A particle in a polyiamond of 35 triangles

·· ·· ▲A ▼B ▲C ▼D ▲E ▼F ▲G ·· ··
▼H ▲I ▼J ▲K ▼L ▲M ▼N ▲O ▼P ▲Q ▼R
·· ▼S ▲T ▼U ▲V ▼W ▲X ▼Y ▲Z ▼a ··
·· ·· ▼b ▲c ▼d ▲e ▼f ▲g ·· ·· ··
·· ·· ·· ▼h ·· ▼i ·· ·· ·· ·· ··

These equilateral triangles of side 1 are joined along their common edges. Bound the lowest eigenvalue λ₁ of the continuum −∇² with hard walls. Is the uncorrected Crouzeix–Raviart level a lower bound?

Bounds are rounded outwards (lower ones down, upper ones up), and the tabulated levels μ are rounded down. Gaps and percentages come from the printed numbers.

The area is 35√3/4, so Faber–Krahn gives λ₁ ≥ 1.198. Along the three lattice directions, chord lengths ℓ are at most (6, 5, 4) in M; (5, 5, 4) in V and W; (6, 4, 4) in K and L. Each chord costs at least π²/ℓ², |∇ψ|² is 2/3 of the three squared derivatives' sum, and no triangle, listed or not, has a smaller Σ1/ℓ² than the first, so λ₁ ≥ (2π²/3)(1/36 + 1/25 + 1/16) ≥ 0.8571.

Crouzeix–Raviart functions are linear on each triangle and match only at edge midpoints. Their lowest level μ obeys μu = 16u − 4s, where s sums u over the other edges of an edge's two triangles. By Collatz–Wielandt, the largest s/u for any positive u on the 43 inner edges bounds μ from below:

edge | u | s | s/u ≤
AB | 16 | 29 + 30 = 59 | 3.688
AJ | 29 | 16 + 34 + 57 = 107 | 3.690
BC | 30 | 16 + 34 + 60 = 110 | 3.667
CD | 34 | 30 + 60 + 33 = 123 | 3.618
CL | 60 | 30 + 34 + 74 + 83 = 221 | 3.684
DE | 33 | 34 + 29 + 57 = 120 | 3.637
EF | 29 | 33 + 57 + 15 = 105 | 3.621
EN | 57 | 33 + 29 + 81 + 67 = 210 | 3.685
FG | 15 | 29 + 25 = 54 | 3.600
GP | 25 | 15 + 49 + 28 = 92 | 3.680
HI | 16 | 34 + 22 = 56 | 3.500
IJ | 34 | 29 + 16 + 22 + 57 = 124 | 3.648
IS | 22 | 16 + 34 + 31 = 81 | 3.682
JK | 57 | 29 + 34 + 74 + 73 = 210 | 3.685
KL | 74 | 60 + 57 + 73 + 83 = 273 | 3.690
KU | 73 | 57 + 74 + 59 + 79 = 269 | 3.685
LM | 83 | 60 + 74 + 81 + 91 = 306 | 3.687
MN | 81 | 57 + 83 + 91 + 67 = 298 | 3.680
MW | 91 | 83 + 81 + 88 + 83 = 335 | 3.682
NO | 67 | 57 + 81 + 49 + 60 = 247 | 3.687
OP | 49 | 25 + 67 + 60 + 28 = 180 | 3.674
OY | 60 | 67 + 49 + 66 + 39 = 221 | 3.684
PQ | 28 | 25 + 49 + 12 + 15 = 101 | 3.608
QR | 12 | 28 + 15 = 43 | 3.584
Qa | 15 | 28 + 12 + 15 = 55 | 3.667
ST | 31 | 22 + 59 + 32 = 113 | 3.646
TU | 59 | 73 + 31 + 32 + 79 = 215 | 3.645
Tb | 32 | 31 + 59 + 28 = 118 | 3.688
UV | 79 | 73 + 59 + 88 + 72 = 292 | 3.697
VW | 88 | 91 + 79 + 72 + 83 = 325 | 3.694
Vd | 72 | 79 + 88 + 47 + 52 = 266 | 3.695
WX | 83 | 91 + 88 + 66 + 61 = 306 | 3.687
XY | 66 | 60 + 83 + 61 + 39 = 243 | 3.682
Xf | 61 | 83 + 66 + 46 + 29 = 224 | 3.673
YZ | 39 | 60 + 66 + 15 = 141 | 3.616
Za | 15 | 15 + 39 = 54 | 3.600
bc | 28 | 32 + 47 + 21 = 100 | 3.572
cd | 47 | 72 + 28 + 21 + 52 = 173 | 3.681
ch | 21 | 28 + 47 = 75 | 3.572
de | 52 | 72 + 47 + 46 + 27 = 192 | 3.693
ef | 46 | 61 + 52 + 27 + 29 = 169 | 3.674
ei | 27 | 52 + 46 = 98 | 3.630
fg | 29 | 61 + 46 = 107 | 3.690

So μ ≥ 16 − 4×292/79 = 96/79, from UV. Liu's bound 1/λ₁ ≤ 1/μ + (0.1893h)² allows for what such functions miss on triangles of side h. With h = 1 it gives λ₁ ≥ 1.164. From above, take a continuous piecewise linear ψ with these values on the lattice with h = 1/2, where dots lie on the wall:

             ·   ·   ·   ·   ·   ·   ·
           ·   5   7   8   8   6   4   ·
 ·   ·   ·   7  12  14  15  13  10   5   ·   ·   ·
   ·   2   7  13  17  19  18  15  10   5   1   ·
     ·   5  11  17  20  20  17  12   7   3   ·
       ·   7  13  17  19  16  11   6   3   ·
         ·   7  12  14  13   9   ·   ·   ·
           ·   5   8   8   7   3   ·
             ·   2   ·   3   ·   ·   ·
               ·   ·   ·   ·
                 ·       ·

With Σψ² = 6588 and Σψψ′ = 17948 over neighbouring pairs, λ₁ ≤ 32(19764 − 17948)/(19764 + 17948) ≤ 1.541. On finer meshes, the same two methods give:

h | edges | μ | lower | upper | gap/upper | time
1/2 | 191 | 1.38708 | 1.370 | 1.533 | 11% | 10 ms
1/4 | 802 | 1.42423 | 1.4197 | 1.4778 | 3.9% | 20 ms
1/8 | 3284 | 1.43856 | 1.4374 | 1.4593 | 1.5% | 60 ms
1/16 | 13288 | 1.444263 | 1.44397 | 1.45258 | 0.59% | 0.8 s (also bounding λ₂ to λ₅)

Given λ₂ ≥ 3.12 from the last mesh, Lehmann–Goerisch with 2541 quartic functions narrows this to 1.448230 ≤ λ₁ ≤ 1.448266.

At h = 1, μ ≈ 1.288. With λ₁ ≈ 1.44825, and from h = 1 to 1/16, μ/λ₁ − 1 is −11%, −4.2%, −1.7%, −0.67% and −0.28%. So μ isn't seen to exceed λ₁ on these meshes, though only Liu's term guarantees a bound. That term accounts for 22% of the slack at h = 1/2 and 6.8% at 1/16.